Rabi model with a Stark term: which of two sectors lies lower

A doublet (σz = ±1, σ₊ = σ₋† = |↑⟩⟨↓|) couples to an untruncated oscillator a. In units of a's quantum,
H = a†a + 0.25σz − 0.1σz a†a + 0.6(a + a†)(σ₊ + σ₋).
E₁ is the lowest energy among the states that H connects to |0,↓⟩ (no quanta), and E₂ the same for |0,↑⟩. Enclose E₂ − E₁.

Bounds are rounded outwards (lower ones down, upper ones up), and pivots are rounded down. Gaps come from the printed numbers.

First sector. aσ₊ annihilates |0,↓⟩, and a†σ₊ and a†σ₋ alternately generate |0,↓⟩, |1,↑⟩, |2,↓⟩, |3,↑⟩, |4,↓⟩, …. In this chain d(n) = ⟨n|H|n⟩ and β(n) = ⟨n−1|H|n⟩², counting sites from 0.
|2j,↓⟩: d(2j) = 2j − 0.25 + 0.1(2j) = 2.2j − 0.25, β(2j) = 0.36(2j).
|2j+1,↑⟩: d(2j+1) = (2j+1) + 0.25 − 0.1(2j+1) = 1.8j + 1.15, β(2j+1) = 0.36(2j+1).
Thus d = −0.25, 1.15, 1.95, 2.95, 4.15, 4.75, 6.35, 6.55, … and β = 0, 0.36, 0.72, 1.08, 1.44, 1.8, 2.16, 2.52, ….

Second sector. aσ₋ annihilates |0,↑⟩, and a†σ₋ and a†σ₊ alternately generate |0,↑⟩, |1,↓⟩, |2,↑⟩, |3,↓⟩, |4,↑⟩, ….
|2j,↑⟩: d(2j) = 2j + 0.25 − 0.1(2j) = 1.8j + 0.25, β(2j) = 0.36(2j).
|2j+1,↓⟩: d(2j+1) = (2j+1) − 0.25 + 0.1(2j+1) = 2.2j + 0.85, β(2j+1) = 0.36(2j+1).
Thus d = 0.25, 0.85, 2.05, 3.05, 3.85, 5.25, 5.65, 7.45, … and β = 0, 0.36, 0.72, 1.08, 1.44, 1.8, 2.16, 2.52, ….

In the first sector, ψ = (20, −9, 4, −1) has Σψ² = 498 and Σdψ² = −100 + 93.15 + 31.2 + 2.95 = 27.3, and the links subtract 2(180√0.36 + 36√0.72 + 4√1.08) ≥ 285.4, so ⟨H⟩ ≤ (27.3 − 285.4)/498 ≤ −0.518. For any weight q > 0, a link can lower the energy by at most qψ(n)² + (β/q)ψ(n−1)², by a completed square. So H ≥ diag R, with R(n) = d(n) − q(n) − β(n+1)/q(n+1) and q(0) = 0. In the second sector, q(2j) = 0.8(2j) and q(2j+1) = 0.8(2j+1) give
R(2j) = 1.8j + 0.25 − 0.8(2j) − 0.45 = 0.2j − 0.2,
R(2j+1) = 2.2j + 0.85 − 0.8(2j+1) − 0.45 = 0.6j − 0.4.
Beyond site 3, R(n) ≥ R(4) = 0.2 ≥ x = −0.249, so there the pivots of H − x, eliminated inwards by p(n) = d(n) − x − β(n+1)/p(n+1), are at least q(n). From q(4) = 3.2, rounding down:
p(3): 3.299 − 1.44/3.2 → 2.849
p(2): 2.299 − 1.08/2.849 → 1.919
p(1): 1.099 − 0.72/1.919 → 0.723
p(0): 0.499 − 0.36/0.723 → 0.001
All are positive, so E₂ ≥ −0.249 > −0.518 ≥ E₁.

Conversely, for E₂, ψ = (20, −16, 7, −2) has Σψ² = 709 and Σdψ² = 100 + 217.6 + 100.45 + 12.2 = 430.25, and the links subtract 2(320√0.36 + 112√0.72 + 14√1.08) ≥ 603.16, so ⟨H⟩ ≤ (430.25 − 603.16)/709 ≤ −0.243. For E₁, q(2j) = 0.8(2j) and q(2j+1) = 0.8(2j+1) give
R(2j) = 2.2j − 0.25 − 0.8(2j) − 0.45 = 0.6j − 0.7,
R(2j+1) = 1.8j + 1.15 − 0.8(2j+1) − 0.45 = 0.2j − 0.1.
Beyond site 3, R(n) ≥ R(5) = 0.3 ≥ x = −0.522, and from q(4) = 3.2:
p(3): 3.472 − 1.44/3.2 → 3.022
p(2): 2.472 − 1.08/3.022 → 2.114
p(1): 1.672 − 0.72/2.114 → 1.331
p(0): 0.272 − 0.36/1.331 → 0.001
Hence 0.269 ≤ E₂ − E₁ ≤ −0.243 + 0.522 = 0.279.

With more digits, and the two gaps' sum relative to the splitting of about 0.273:
last site kept | E₁ | E₂ | both gaps/splitting | decided | time
1 | [−0.541, −0.471] | [−0.28, −0.12] | 0.84 | yes | 5 ms
2 | [−0.524, −0.512] | [−0.254, −0.224] | 0.15 | yes | 5 ms
3 | [−0.5207, −0.5194] | [−0.2481, −0.2443] | 0.019 | yes | 7 ms
4 | [−0.520358, −0.520264] | [−0.24753, −0.24712] | 0.0018 | yes | 6 ms
6 | [−0.52033840, −0.52033803] | [−0.2474275, −0.2474255] | 8.7e-6 | yes | 7 ms
So 0.2729105 ≤ E₂ − E₁ ≤ 0.2729129 from the last row, against 0.5 without the coupling. The last row's upper states have ⟨a†a⟩ ≈ 0.226 and ⟨σz⟩ ≈ −0.667, against ⟨a†a⟩ ≈ 0.550 and ⟨σz⟩ ≈ 0.234 (uncertified).

With the couplings scaled by λ:
λ | E₂ − E₁
0.25 | [0.479, 0.480]
0.5 | [0.425, 0.426]
0.75 | [0.351, 0.352]
1 | [0.272, 0.273]
1.25 | [0.197, 0.198]
1.5 | [0.132, 0.133]
2 | [0.0455, 0.0456]